Lower bounds from smaller clusters, for d p p̄ p̄

Four point charges move in continuous three-dimensional space, with H = Σ pᵢ²/2mᵢ + Σᵢ<ⱼ qᵢqⱼ/rᵢⱼ and ħ = 1. Particles 1 to 4 are d, p, p̄, p̄, with charges +1, +1, −1, −1 and masses 17.75, 8.88, 8.88, 8.88 in muon masses, so that energies are in muonic hartree. Only Coulomb forces act, and nothing decays. E is the bottom of the spectrum, at zero total momentum, with identical particles symmetric in space. Labels such as 13 name groups of particles. Bound E by splitting H.

Bounds are rounded outwards (lower ones down, upper ones up), with the hydrogen molecules' inverse masses and each ν in the sums over pairs rounded down. Gaps, and percentages of them, come from the printed numbers.

If H is split into pieces, E is at least the sum of their ground energies. An attraction −g/r with kinetic energy νk²/2, where the momentum k is conjugate to the separation, has the ground energy −g²/(2ν). An isolated pair has ν = 1/mᵢ + 1/mⱼ:
attracting pairs | g | ν | energy alone
13, 14 | 1 | 1/17.75 + 1/8.88 | −2.959
23, 24 | 1 | 1/8.88 + 1/8.88 | −2.22

Drop the repulsions (12, 34) and divide each particle's kinetic energy equally among its attractions. Rounded down, the pairs get ν₁₃ = ν₁₄ = 0.08447; ν₂₃ = ν₂₄ = 0.1126, so E ≥ −½[2 × 1/0.08447 + 2 × 1/0.1126] ≥ −20.720. Better, particle 1 gives 0.5 to 13 and 0.5 to 14; 2 gives 0.5 to 23 and 0.5 to 24; 3 gives 0.62 to 13 and 0.38 to 23; 4 gives 0.62 to 14 and 0.38 to 24. Then ν₁₃ = ν₁₄ = 0.09798; ν₂₃ = ν₂₄ = 0.09909, and E ≥ −½[2 × 1/0.09798 + 2 × 1/0.09909] ≥ −20.299.

At zero total momentum p₁ can be eliminated, and any combination Σcₙpₙ with cⱼ − cᵢ = 1 (and c₁ = 0) is conjugate to the separation of i and j. A semidefinite program picks
k₁₃ = 0.472p₂ + p₃ + 0.28p₄, ν₁₃ = 0.1315
k₁₄ = 0.472p₂ + 0.28p₃ + p₄, ν₁₄ = 0.1315
k₂₃ = −0.603p₂ + 0.397p₃ − 0.144p₄, ν₂₃ = 0.1517
k₂₄ = −0.603p₂ − 0.144p₃ + 0.397p₄, ν₂₄ = 0.1517
To three decimals, Σνk² is 0.169p₂² + 0.169p₃² + 0.169p₄² + 0.113p₂·p₃ + 0.113p₂·p₄ + 0.113p₃·p₄, and twice the kinetic energy is 0.169p₂² + 0.169p₃² + 0.169p₄² + 0.113p₂·p₃ + 0.113p₂·p₄ + 0.113p₃·p₄. Unrounded, the latter minus the former is positive semidefinite. So E ≥ −½[2 × 1/0.1315 + 2 × 1/0.1517] ≥ −14.197.

A triple can also keep part of a repulsion. Each takes a positive part of the kinetic form, which fixes its three ν (rounded here, with their shares of the isolated values; the rest of each is spent in triples that lack that pair). Its energy is at least inf (hφ)/φ for its Hamiltonian h and any φ > 0 (Barta). Here log φ is a polynomial of 255 terms in compactified distances, and Bernstein expansions verify the infimum. With optimized shares:
134: potential −0.56/r₁₃ − 0.56/r₁₄ + 0.62/r₃₄, with ν₁₃ = 0.08439 (50%), ν₁₄ = 0.08439 (50%), ν₃₄ = 0.02367 (11%). Its pair 13 alone would have −1.858, and the triple is above −1.8969.
234: potential −0.39/r₂₃ − 0.39/r₂₄ + 0.38/r₃₄, with ν₂₃ = 0.08573 (38%), ν₂₄ = 0.08573 (38%), ν₃₄ = 0.00557 (2.5%). Its pair 23 alone would have −0.8871, and the triple is above −1.0314.
123 (and likewise 124): potential −0.44/r₁₃ − 0.61/r₂₃ + 0.5/r₁₂, with ν₁₃ = 0.08084 (48%), ν₂₃ = 0.12706 (56%), ν₁₂ = 0.01466 (8.7%). Its pair 23 alone would have −1.464, and the triple is above −1.5509.
So E ≥ −1.8969 − 1.0314 − 2 × 1.5509 ≥ −6.031.

Alternatively, keep all six forces. At each distance R of its nuclei, a hydrogen molecule's electrons lie above the clamped curve W(R), which includes 1/R and is bounded below separately. Let −ε(s) be the resulting lower bound on the nuclear motion sk²/2 + W, so that ε(0) = 1.1746. Let 3 and 4 play the molecule's electrons, with an inverse mass of at least a = 0.1126, and keep only the relative motion of 1 and 2, whose inverse masses, rounded down, add up to ν = 0.16893. Scaling gives s = ν/a ≥ 1.5, and E ≥ −ε/a = −1.0118/0.1126 ≥ −8.986. Better, give a share θ of the whole potential to this molecule, with a = 0.1114, and the rest to a second, of opposite charges, in which 1 and 2 play the electrons, with inverse mass b = 0.05633. What is left lets the nuclei vibrate with s = (0.16893 − 2b)/a ≥ 0.5 and (0.2252 − 2a)/b ≥ 0.042. So E ≥ −1.0194θ²/a − 1.1168(1 − θ)²/b, whose maximum, near θ = 0.684, is at least −6.262. The value ε = 1.0118 isn't set by the well, but is all that is proved about W beyond R = 170.

From above, 200 correlated Gaussians give E ≤ −5.354, in ball arithmetic. Relative to that energy:
pieces | E ≥ | gap | seconds
pairs, equal shares | −20.720 | 287% | –
pairs, tuned shares | −20.299 | 279% | –
pairs, mixed momenta | −14.197 | 165% | 0.03
triples | −6.031 | 13% | 73
one hydrogen molecule | −8.986 | 68% | –
two hydrogen molecules | −6.262 | 17% | –
Thus −6.031 ≤ E ≤ −5.354, from the row for triples. Triples close 92% of the gap that pairs leave.

The rest is uncertified. The triples' own trial energies add up to −5.994, so up to about 5.5% of their gap comes from bounding them, and the rest from the splitting. With the repulsions dropped, the best triples would give about −13.8. In the Gaussian state the repulsion is 2.31 (12) and 2.31 (34), or 52% of the pairs' gap of 8.843. Each triple's mean in that state exceeds its bound. The last column is the loss, relative to |E|, of the best splitting without that triple and its copies.
triple | mean | excess, over all copies | loss without it
134 | −1.7188 | 0.1781 | 23%
234 | −0.8652 | 0.1662 | 14%
123 (×2) | −1.3855 | 0.3308 | 63%

The relaxations' optimal ⟨1/r⟩, beside the Gaussian state's:
pairs | coupling | pairs' optimum | triples' optimum | Gaussians
12 | +1 | dropped | 2.3 | 2.31
13, 14 | −1 | 7.60 | 4.5 | 4.26
23, 24 | −1 | 6.59 | 3.7 | 3.40
34 | +1 | dropped | 2.1 | 2.31